Lehmann's bounds on two ¹Σ⁺ levels of BeLiH⁶⁺ (line, R = 1 bohr)

Two electrons move in the continuum around fixed nuclei: Be, H and Li lie on a line in that order, with spacing R, where R = 1. In atomic units Ĥ = h₁ + h₂ + 1/r₁₂, with h = −∇²/2 − 4/r_Be − 1/r_H − 3/r_Li. Energies omit the nuclear repulsion, 3/1 + 4/1 + 12/2 = 13. The point group is C∞v, of whose rotations about the z axis only multiples of 45° are used to sort the states. In the sector ¹Σ⁺ (totally symmetric), the levels are E₀ ≤ E₁ ≤ …, with each multiplet counted once. Enclose the lowest few together.

Energy bounds are rounded outwards (lower ones and ρ down, upper ones up), and certified gaps are rounded up. The height above E₀ and its percentage come from the printed bounds.

The states of h below −1.69 are counted by the eigenvalues above 1 of its Birman–Schwinger kernel. Expanding that in 1950 Sturmians, with a bound on the rest, shows that eigenvalue number 26 is at most 0.982, so there are only 25: 9×σ + 5×π + 2×δ + φ. Gaussian orbitals |i⟩ approximate those, and δ + 5×σ + 3×π more allow for correlation. Bounds on their residuals prove h ≥ Σ eᵢ|i⟩⟨i| − 1.69(1 − P), where P projects on all 38. These are the main ones used below, with their radius about the centre of charge, their mean inverse distance from each kind of centre (which shows where they sit) and their e:

orbital | √⟨r²⟩ | ⟨1/r_Be⟩ | ⟨1/r_H⟩ | ⟨1/r_Li⟩ | e
1σ | 0.947 | 3.97 | 1.04 | 0.51 | −10.538
2σ | 1.15 | 0.57 | 1.18 | 2.83 | −7.640
3σ | 0.960 | 1.14 | 1.72 | 1.20 | −5.344
4σ | 1.8 | 1.06 | 0.65 | 0.43 | −3.728
5σ | 2.0 | 0.53 | 0.69 | 0.80 | −3.143
6σ | 1.7 | 0.82 | 0.80 | 0.87 | −2.638

Without repulsion a configuration has its bare energy, the sum of its e. A state with an electron outside P is only known to lie above −10.538 − 1.69 = −12.228, a ceiling on every bound from these orbitals. Bazley's projection restores part of the repulsion: by Cauchy–Schwarz, 1/r₁₂ is at least the operator that is (Q r₁₂ Q)⁻¹ on a set Q of configurations and 0 elsewhere, so that replacement lowers every level.

Alone in Q, a configuration is lifted by 1/⟨r₁₂⟩, which is less than its true ⟨1/r₁₂⟩, while the others stay at their bare energies. The lowest few are:

sector | configuration | bare | ⟨r₁₂⟩ | bare + 1/⟨r₁₂⟩ | ⟨1/r₁₂⟩
¹Σ⁺ | (1σ)² | −10.538 − 10.538 = −21.076 | 0.5543 | −19.27 | 2.48
¹Σ⁺ | 1σ 2σ | −10.538 − 7.640 = −18.178 | 1.897 | −17.65 | 0.587
¹Σ⁺ | 1σ 3σ | −10.538 − 5.344 = −15.882 | 1.244 | −15.08 | 1.15
¹Σ⁺ | (2σ)² | −7.640 − 7.640 = −15.280 | 0.7834 | −14.00 | 1.76
¹Σ⁺ | 1σ 4σ | −10.538 − 3.728 = −14.266 | 1.378 | −13.54 | 1.01
¹Σ⁺ | 1σ 5σ | −10.538 − 3.143 = −13.681 | 2.363 | −13.26 | 0.536
¹Σ⁺ | 1σ 6σ | −10.538 − 2.638 = −13.176 | 1.790 | −12.62 | 0.816

That projection supplies a ρ ≤ Eₙ. Take the lowest n Ritz functions ψ of K correlated Gaussians, with upper bounds λ and residuals r = (Ĥ − λ)ψ. If their matrix of (Ĥ − x)(Ĥ − ρ) has k negative eigenvalues, then at least k levels lie between x and ρ, so Eₙ₋ₖ > x. That is Lehmann's bound. Even with half its kinetic energy, h is certified to stay above −22. So with T the electrons' kinetic energy and any s > 0, Ĥ + c ≥ (T + s)/2 for c = 44 + s/2. Dividing the product by Ĥ + c gives a weighted bound, in which (ρ + c)μ takes the place of ‖r‖² when x is near λ, for a certified μ ≥ 2⟨r|(T + s)⁻¹|r⟩. For comparison, "one by one" estimates the gap from applying that to single functions from the top down, each taking as its ρ the better of the result for the level above and Bazley's bound on it.

¹Σ⁺ has 14·15/2 (σ⊗σ) + 8·9/2 (π⊗π) + 3·4/2 (δ⊗δ) + 1·2/2 (φ⊗φ) = 148 configurations. With Q made from the lowest orbitals:

orbitals | size of Q | E₀ ≥ | E₁ ≥ | E₂ ≥
1 | 1 | −19.273 | −18.178 | −15.882
2 | 3 | −19.266 | −17.644 | −15.882
3 | 6 | −19.233 | −17.621 | −15.001
5 | 7 | −19.230 | −17.621 | −14.998
8 | 13 | −19.194 | −17.619 | −14.994
12 | 25 | −19.182 | −17.616 | −14.957
18 | 47 | −19.167 | −17.614 | −14.941
25 | 64 | −19.164 | −17.614 | −14.941
31 | 94 | −19.135 | −17.612 | −14.880
38 | 148 | −18.970 | −17.604 | −14.848

Take n = 2, ρ = −14.848, s = 10 and c = 49. In brackets is each Ritz value's gap to its weighted lower bound, with both rounded outwards:

K | λ₀ | λ₁ | seconds
8 | −18.605 (2.423) | −17.416 (3.499) | 0.1
16 | −18.739 (0.438) | −17.533 (1.143) | 0.2
32 | −18.758 (0.086) | −17.578 (0.181) | 0.5
64 | −18.7621 (0.0082) | −17.583 (0.028) | 1.8
128 | −18.76251 (0.00081) | −17.5848 (0.0020) | 6.8
256 | −18.762540 (0.000078) | −17.58486 (0.00021) | 22

At K = 256, the certified gaps compare with the estimates from the matrix's diagonal alone:

level | ‖r‖²/(ρ − λ) | unweighted gap | μ(ρ + c)/(ρ − λ) | weighted gap | one by one
E₀ | 1.31/3.914540 ≈ 0.33 | 0.34 | 8.87×10⁻⁶·34.152/3.914540 ≈ 7.7×10⁻⁵ | 0.000078 | 0.00024
E₁ | 1.57/2.73686 ≈ 0.57 | 0.58 | 1.56×10⁻⁵·34.152/2.73686 ≈ 0.00019 | 0.00021 | 0.00019

level | leading configurations (uncertified) | best enclosure | height above E₀
E₀ | (1σ)² 97% | [−18.762618, −18.762540] | —
E₁ | 1σ 2σ 98% | [−17.58507, −17.58486] | [1.177470, 1.177758] (±0.012%)